Counting the bound states of the well r/sinh(r)

In the continuum in three dimensions, H = −∇² + V(r) (ħ = 1, mass ½), with V(r) = −40r/sinh(r). For E = 0, −7 and −16, limit the number N(ℓ) of levels below E with angular momentum ℓ, and the total Σ(2ℓ + 1)N(ℓ).

Limits and their constants are rounded outwards to the digits shown (lower ones down, upper ones up), before being turned into whole counts. The tables' limits and the percentages come from the printed numbers.

In t = ln r, N(ℓ) counts the levels of −d²/dt² − q below −λ², where λ = ℓ + ½ and q = r²(E − V). At E = 0, q = 40r³/sinh(r), which peaks at r ≈ 3.0. As q ≤ 107.82 ≤ 10.5², only ℓ ≤ 9 can count (Hardy). Each nodal interval needs its own share of ∫q₊^p dt, where q₊ = max(q, 0) (Bargmann for p = 1, otherwise Glaser–Martin–Grosse–Thirring):
∫q₊ dt ≈ 168.29, times 1/2, gives N ≤ 84.15/λ
∫q₊² dt ≈ 12443, times 3/16, gives N ≤ 2334/λ³
∫q₊⁴ dt ≈ 1.0074×10⁸, times 945/8192, gives N ≤ 11630000/λ⁷
∫√q₊ dt ≈ 24.303, times 2/π, gives N ≤ 15.48, as V is monotonic (Calogero–Cohn)
Solvable wells in t, with y ∝ r^b, give both limits. Morse's c + A(2y − y²) has ⌈(√A − √(λ² − c))/|b| − ½⌉ levels. Pöschl and Teller's c + Ay/(1 + y)² has ⌈(√(A + b²/4) − 2√(λ² − c))/b − ½⌉ levels. A negative count means none. Interval arithmetic proves:
(a) Aimed at ℓ = 6, y = √(r/3) allows q ≥ −348.31 + 450(2y − y²), so N ≥ ⌈41.926 − 2√(λ² + 348.31)⌉.
(b) Aimed at ℓ = 0, y = (r/3.6)^(5/4) allows q ≥ −6.3 + 97(2y − y²), so N ≥ ⌈7.379 − 4√(λ² + 6.3)/5⌉.
(c) Aimed at ℓ = 6, y = (r/2.8)³ allows q ≤ 19.19 + 396y/(1 + y)², so N ≤ ⌈6.153 − 2√(λ² − 19.19)/3⌉ for λ² > 19.19.
(d) Aimed at ℓ = 0, y = (r/2.3)^(5/2) allows q ≤ 0.21 + 640y/(1 + y)², so N ≤ ⌈9.632 − 4√(λ² − 0.21)/5⌉.
The table has the three integral limits that depend on λ, which are to be rounded down, and the lettered ones, which are to be rounded up. Then come the range that all the limits prove, Calogero and Cohn's included, and the true N from a validated node count.
ℓ | p=1 | p=2 | p=4 | (a) | (b) | (c) | (d) | proved | N
0 | 168.3 | 18700 | 1490000000 | 4.58 | 5.33 | none | 9.48 | 6–10 | 7
1 | 56.1 | 692 | 681000 | 4.47 | 5.03 | none | 8.49 | 6–9 | 7
2 | 33.7 | 150 | 19100 | 4.26 | 4.54 | none | 7.67 | 5–8 | 6
3 | 24.1 | 54.5 | 1810 | 3.94 | 3.93 | none | 6.86 | 4–7 | 5
4 | 18.7 | 25.7 | 312 | 3.53 | 3.25 | 5.47 | 6.06 | 4–6 | 5
5 | 15.3 | 14.1 | 76.4 | 3.01 | 2.54 | 3.94 | 5.25 | 4 | 4
6 | 12.95 | 8.50 | 23.8 | 2.40 | 1.80 | 2.96 | 4.45 | 3 | 3
7 | 11.3 | 5.54 | 8.72 | 1.69 | 1.05 | 2.10 | 3.65 | 2–3 | 2
8 | 9.90 | 3.81 | 3.63 | 0.91 | 0.28 | 1.30 | 2.85 | 1–2 | 2
9 | 8.86 | 2.73 | 1.67 | 0.04 | −0.49 | 0.54 | 2.05 | 1 | 1
The total, 304, is bracketed by 6 + 18 + 25 + 28 + 36 + 44 + 39 + 30 + 17 + 19 = 262 and 10 + 27 + 40 + 49 + 54 + 44 + 39 + 45 + 34 + 19 = 361. For ℓ ≤ 9, Bargmann alone allows 1622, and all the integrals 778. Numerically, as λ rises from ½, N drops at λ ≈ 1.978, 3.383, 4.734, 6.043, 7.318, 8.567 and 9.792. These have Σλ ≈ 41.815 and Σλ³ ≈ 2332.8, which are 50% and 99.9% of their Lieb–Thirring limits, 84.15 and 2334.

At E = −7, q = 40r³/sinh(r) − 7r², which peaks at r ≈ 2.2 and vanishes at 3.76. As q ≤ 61.71 ≤ 8.5², only ℓ ≤ 7 can count. The integrals are about 74.734, 3179.6, 8482200 and 14.298, so N ≤ 37.37/λ, 596.2/λ³, 978500/λ⁷ and 9.11.
(a) Aimed at ℓ = 5, y = r/2.2 allows q ≥ −60.24 + 120(2y − y²), so N ≥ ⌈10.454 − √(λ² + 60.24)⌉.
(b) Aimed at ℓ = 0, y = (r/2.3)^(3/2) allows q ≥ −3.88 + 60(2y − y²), so N ≥ ⌈4.663 − 2√(λ² + 3.88)/3⌉.
(c) Aimed at ℓ = 5, y = (r/2.1)⁴ allows q ≤ 20.05 + 180y/(1 + y)², so N ≤ ⌈2.892 − √(λ² − 20.05)/2⌉ for λ² > 20.05.
(d) Aimed at ℓ = 0, y = (r/1.8)^(5/2) allows q ≤ 0.18 + 284y/(1 + y)², so N ≤ ⌈6.260 − 4√(λ² − 0.18)/5⌉.
ℓ | p=1 | p=2 | p=4 | (a) | (b) | (c) | (d) | proved | N
0 | 74.8 | 4770 | 126000000 | 2.67 | 3.30 | none | 6.05 | 4–7 | 4
1 | 24.92 | 177 | 57300 | 2.54 | 3.01 | none | 5.11 | 4–6 | 4
2 | 14.95 | 38.2 | 1610 | 2.29 | 2.54 | none | 4.29 | 3–5 | 3
3 | 10.7 | 13.91 | 153 | 1.93 | 1.98 | none | 3.49 | 2–4 | 3
4 | 8.31 | 6.55 | 26.2 | 1.48 | 1.38 | 2.67 | 2.68 | 2–3 | 2
5 | 6.80 | 3.59 | 6.43 | 0.94 | 0.76 | 1.30 | 1.88 | 1–2 | 2
6 | 5.75 | 2.18 | 1.997 | 0.33 | 0.13 | 0.54 | 1.08 | 1 | 1
7 | 4.99 | 1.42 | 0.74 | −0.34 | −0.51 | −0.11 | 0.27 | 0 | 0
The total, 105, is bracketed by 4 + 12 + 15 + 14 + 18 + 11 + 13 = 87 and 7 + 18 + 25 + 28 + 27 + 22 + 13 = 140.

At E = −16, q = 40r³/sinh(r) − 16r², which peaks at r ≈ 1.7 and vanishes at 2.55. As q ≤ 28.11 ≤ 5.5², only ℓ ≤ 4 can count. The integrals are about 31.192, 595.92, 326850 and 9.0140, so N ≤ 15.60/λ, 111.8/λ³, 37710/λ⁷ and 5.74.
(a) Aimed at ℓ = 3, y = (r/1.6)^(5/4) allows q ≥ −18.21 + 45(2y − y²), so N ≥ ⌈4.866 − 4√(λ² + 18.21)/5⌉.
(b) Aimed at ℓ = 0, y = (r/1.7)² allows q ≥ 27(2y − y²), so N ≥ ⌈2.098 − λ/2⌉.
(c) Aimed at ℓ = 3, y = (r/1.5)⁴ allows q ≤ 6.1 + 100y/(1 + y)², so N ≤ ⌈2.050 − √(λ² − 6.1)/2⌉ for λ² > 6.1.
(d) Aimed at ℓ = 0, y = (r/1.4)^(5/2) allows q ≤ 0.08 + 124y/(1 + y)², so N ≤ ⌈3.983 − 4√(λ² − 0.08)/5⌉.
ℓ | p=1 | p=2 | p=4 | (a) | (b) | (c) | (d) | proved | N
0 | 31.2 | 895 | 4830000 | 1.42 | 1.84 | none | 3.66 | 2–4 | 3
1 | 10.4 | 33.2 | 2210 | 1.24 | 1.34 | none | 2.81 | 2–3 | 2
2 | 6.24 | 7.16 | 61.8 | 0.90 | 0.84 | 1.86 | 1.996 | 1–2 | 2
3 | 4.46 | 2.61 | 5.87 | 0.45 | 0.34 | 0.82 | 1.20 | 1 | 1
4 | 3.47 | 1.23 | 1.01 | −0.10 | −0.16 | 0.17 | 0.40 | 0–1 | 0
The total, 26, is bracketed by 2 + 6 + 5 + 7 = 20 and 4 + 9 + 10 + 7 + 9 = 39.